Casimir bounds for Ni₁₄ as a hexacapped hexagonal bipyramid

All 14 sites are Ni²⁺ (s = 1). H = Σ J Sᵢ·Sⱼ over 36 bonds (model values, cm⁻¹):
J = 12 on 1–7, 1–12, 2–7, 2–8, 3–8, 3–9, 4–9, 4–10, 5–10, 5–11, 6–11, 6–12
J = 10 on 1–2, 1–6, 2–3, 3–4, 4–5, 5–6, 7–13, 8–14, 9–13, 10–14, 11–13, 12–14
J = 8 on 1–13, 1–14, 2–13, 2–14, 3–13, 3–14, 4–13, 4–14, 5–13, 5–14, 6–13, 6–14
Bound E₀, the lowest of its 4,782,969 energies, by splitting H into solvable pieces.

Bounds are rounded outwards (lower ones down, upper ones up). Gaps, the slack and its shares come from the printed numbers.

If H is a sum of pieces, E₀ is at least the sum of their lowest eigenvalues. S(A) sums the spins on the sites A, so S(A)² = Σ s(s+1) + 2Σ Sᵢ·Sⱼ. Two such spins of sizes a and b, coupled to c (written a ⊗ b → c), have S(A)·S(B) = [c(c+1) − a(a+1) − b(b+1)]/2. Images are under the 12 symmetries generated by (2 6)(3 5)(7 12)(8 11)(9 10)(13 14) and (1 2)(3 6)(4 5)(8 12)(9 11).

Minimizing each bond, E₀ ≥ −12×10×1×(1 + 1) − 12×12×1×(1 + 1) − 12×8×1×(1 + 1) = −720. That would need S₁₃·S(1…7,9,11) = −9×2 = −18, below its minimum −10.

A star is a site with some of its neighbours. A linear program shares the couplings among stars:
  3 S₁₃·S(1…7,9,11) ≥ −3×1×(9 + 1) = −30; likewise S₁₄·S(1…6,8,10,12)
  5 S₁·S(2,6,7,12,13,14) ≥ −5×1×(6 + 1) = −35 [6 images]
  7 S₇·S(1,2,13) ≥ −7×1×(3 + 1) = −28 [6 images]
Pairs in several pieces get their full J: 2×5 = 10 on 1–2; 7 + 5 = 12 on 1–7; 5 + 3 = 8 on 1–13; 7 + 3 = 10 on 7–13 (and pairs equivalent by symmetry). So E₀ ≥ −2×30 − 6×35 − 6×28 = −438. No weights do better: ⟨Sᵢ·Sⱼ⟩ = −1 on 1–2; −17/12 on 1–7; −13/12 on 1–13; −7/6 on 7–13 (and images) obeys all such inequalities at this energy. But it makes S(1,2,7,13)² = 8 + 2×(−1 − 2×17/12 − 2×13/12 − 7/6) = −19/3, below its minimum 0.

Adding triangles and tetrahedra:
  4 S(1,2,7,13)² ≥ 0 [6 images]
  2 S₇·S(1,2,13) ≥ −2×1×(3 + 1) = −8 [6 images]
  S(1,2,7)² ≥ 0; likewise S(1,6,12)², S(2,3,8)², S(3,4,9)², S(4,5,10)² and S(5,6,11)²
Pairs in several pieces get their full J: 8 + 2 = 10 on 1–2, 7–13; 8 + 2×2 = 12 on 1–7 (and pairs equivalent by symmetry). Subtract the squares' s(s+1) terms, 114×2 = 228. So E₀ ≥ −6×8 − 228 = −276. Bicliques such as S(13,14)·S(1…6) gain nothing.

S(A)², S(B)² and S(A)·S(B) commute, so mixed pieces are solvable too, bonded or not:
  (48/19) S₁·S(2,6,7,12,13,14) + (8/19) S(2,6,7,12,13,14)² is least at 1 ⊗ 3 → 2: (48/19)×(−4) + (8/19)×12 = −96/19 [6 images]
  −(16/19) S(1,7,13)·S(3,8,14) + (6/19) S(1,7,13)² + (6/19) S(3,8,14)² is least at 3 ⊗ 3 → 6: −(16/19)×9 + (6/19)×12 + (6/19)×12 = 0 [6 images]
  (116/19) S₇·S(1,2,13) + (29/19) S(1,2,13)² is least at 1 ⊗ 2 → 1: (116/19)×(−3) + (29/19)×6 = −174/19 [6 images]
  (18/19) S₁₃·S(1,2,7) + (18/19) S(1,2,7)² is least at 1 ⊗ 1 → 0: (18/19)×(−2) + (18/19)×2 = 0 [6 images]
Pairs in several pieces get their full J: 58/19 + 2×48/19 + 36/19 = 10 on 1–2; 16/19 − 16/19 = 0 on 1–3, 1–8, 7–8; 116/19 + 48/19 + 36/19 + 16/19 + 12/19 = 12 on 1–7; 58/19 + 48/19 + 18/19 + 2×16/19 + 12/19 − 16/19 = 8 on 1–13; 116/19 + 18/19 + 2×16/19 + 2×12/19 = 10 on 7–13; 2×16/19 − 2×16/19 = 0 on 7–14; 6×16/19 − 6×16/19 = 0 on 13–14 (and pairs equivalent by symmetry). Subtract the squares' s(s+1) terms, (1350/19)×2 = 2700/19. So E₀ ≥ −6×96/19 − 6×174/19 − 2700/19 = −4320/19.

Any state's mean energy bounds E₀ from above. A collinear state with 2…7, 12 down frustrates 1–13, 1–14, 2–3, 2–7, 3–4, 4–5, 5–6, 6–12, 8–14, 9–13, 10–14, 11–13 and gives −10×12 − 4×10 − 10×8 + 2×8 + 8×10 + 2×12 = −120. In a coupled state Sᵢ acts as gᵢS(A) (projection theorem), with g = 1 at first. Joining A to B adds the energy K times the product S(A)·S(B), where K = Σ J gᵢgⱼ over the bonds between them:
  Align S(4,5) to 2: g = 1/2, inner bonds 10×1 = 10.
  Align S(8,9) to 2: g = 1/2.
  Align S(13,14) to 2: g = 1/2.
  S₃ with S(8,9), 1 ⊗ 2 → 1: product (2 − 2 − 6)/2 = −3, K = 2×12×(1/2) = 12, energy −36; g scales by (2 − 3)/2 = −1/2 and 3/2.
  S(3,8,9) with S₆, 1 ⊗ 1 → 2: product (6 − 2 − 2)/2 = 1, K = 0, energy 0; g scales by 1/2 and 1/2.
  S(3,6,8,9) with S₁₁, 2 ⊗ 1 → 1: product (2 − 6 − 2)/2 = −3, K = 12×(1/2) = 6, energy −18; g scales by (6 − 3)/2 = 3/2 and −1/2.
  S(4,5) with S₁₀, 2 ⊗ 1 → 1: product (2 − 6 − 2)/2 = −3, K = 2×12×(1/2) = 12, energy −36; g scales by (6 − 3)/2 = 3/2 and −1/2.
  S(4,5,10) with S(13,14), 1 ⊗ 2 → 1: product (2 − 2 − 6)/2 = −3, K = 4×8×(1/2)×(3/4) + 10×(−1/2)×(1/2) = 9.5, energy −28.5; g scales by (2 − 3)/2 = −1/2 and 3/2.
  S(4,5,10,13,14) with S₇, 1 ⊗ 1 → 2: product (6 − 2 − 2)/2 = 1, K = 10×(3/4) = 7.5, energy 7.5; g scales by 1/2 and 1/2.
  S₁ with S(3,6,8,9,11), 1 ⊗ 1 → 2: product (6 − 2 − 2)/2 = 1, K = 10×(3/4) = 7.5, energy 7.5; g scales by 1/2 and 1/2.
  S(1,3,6,8,9,11) with S₁₂, 2 ⊗ 1 → 1: product (2 − 6 − 2)/2 = −3, K = 12×(1/2) + 12×(3/8) = 10.5, energy −31.5; g scales by (6 − 3)/2 = 3/2 and −1/2.
  S(1,3,6,8,9,11,12) with S₂, 1 ⊗ 1 → 2: product (6 − 2 − 2)/2 = 1, K = 10×(3/4) + 10×(−9/32) + 12×(27/64) = 9.75, energy 9.75; g scales by 1/2 and 1/2.
  S(1,2,3,6,8,9,11,12) with S(4,5,7,10,13,14), 2 ⊗ 2 → 0: product (0 − 6 − 6)/2 = −6, K = 351/32, energy −65.8125.
So E₀ ≤ 10 − 2×36 − 18 − 28.5 + 2×7.5 − 31.5 + 9.75 − 65.8125 = −181.0625, with S = 0.

method | certified E₀ | relative gap to −195.54
36 bonds | ≥ −720.00 | 268%
+ 1370 stars | ≥ −438.00 | 124%
+ 36 triangles and tetrahedra | ≥ −276.00 | 41%
+ 129 bicliques | ≥ −276.00 | 41%
24 pieces as above | ≥ −227.37 | 16%
SDP, ⟨O†O⟩ ≥ 0 for O linear in the spins (13 moments, <0.1 s) | ≥ −249.61 | 28%
SDP, O quadratic (412 moments, 0.4 s) | ≥ −210.78 | 7.8%
collinear | ≤ −120.00 | 39%
coupled | ≤ −181.06 | 7.4%
matrix-product state (80 multiplets kept, S = 0, 2 s) | ≤ −195.54 | 0

Uncertified ⟨Sᵢ·Sⱼ⟩, averaged over images, in the matrix-product state (coupled state in brackets): 0.043 (0.396) on 1–2, −1.002 (−1.025) on 1–7, −0.417 (−0.756) on 1–13, −0.229 (0.256) on 7–13. The last split's slack, −195.54 + 227.37 = 31.83, divides among its pieces by how far their means in that state (from unrounded correlations) exceed their minima:
piece | mean | minimum | share with images
(116/19) S₇·S(1,2,13) + (29/19) S(1,2,13)² | −6.9 | −174/19 | 43%
−(16/19) S(1,7,13)·S(3,8,14) + (6/19) S(1,7,13)² + (6/19) S(3,8,14)² | 1.18 | 0 | 22%
(18/19) S₁₃·S(1,2,7) + (18/19) S(1,2,7)² | 0.96 | 0 | 18%
(48/19) S₁·S(2,6,7,12,13,14) + (8/19) S(2,6,7,12,13,14)² | −4.16 | −96/19 | 17%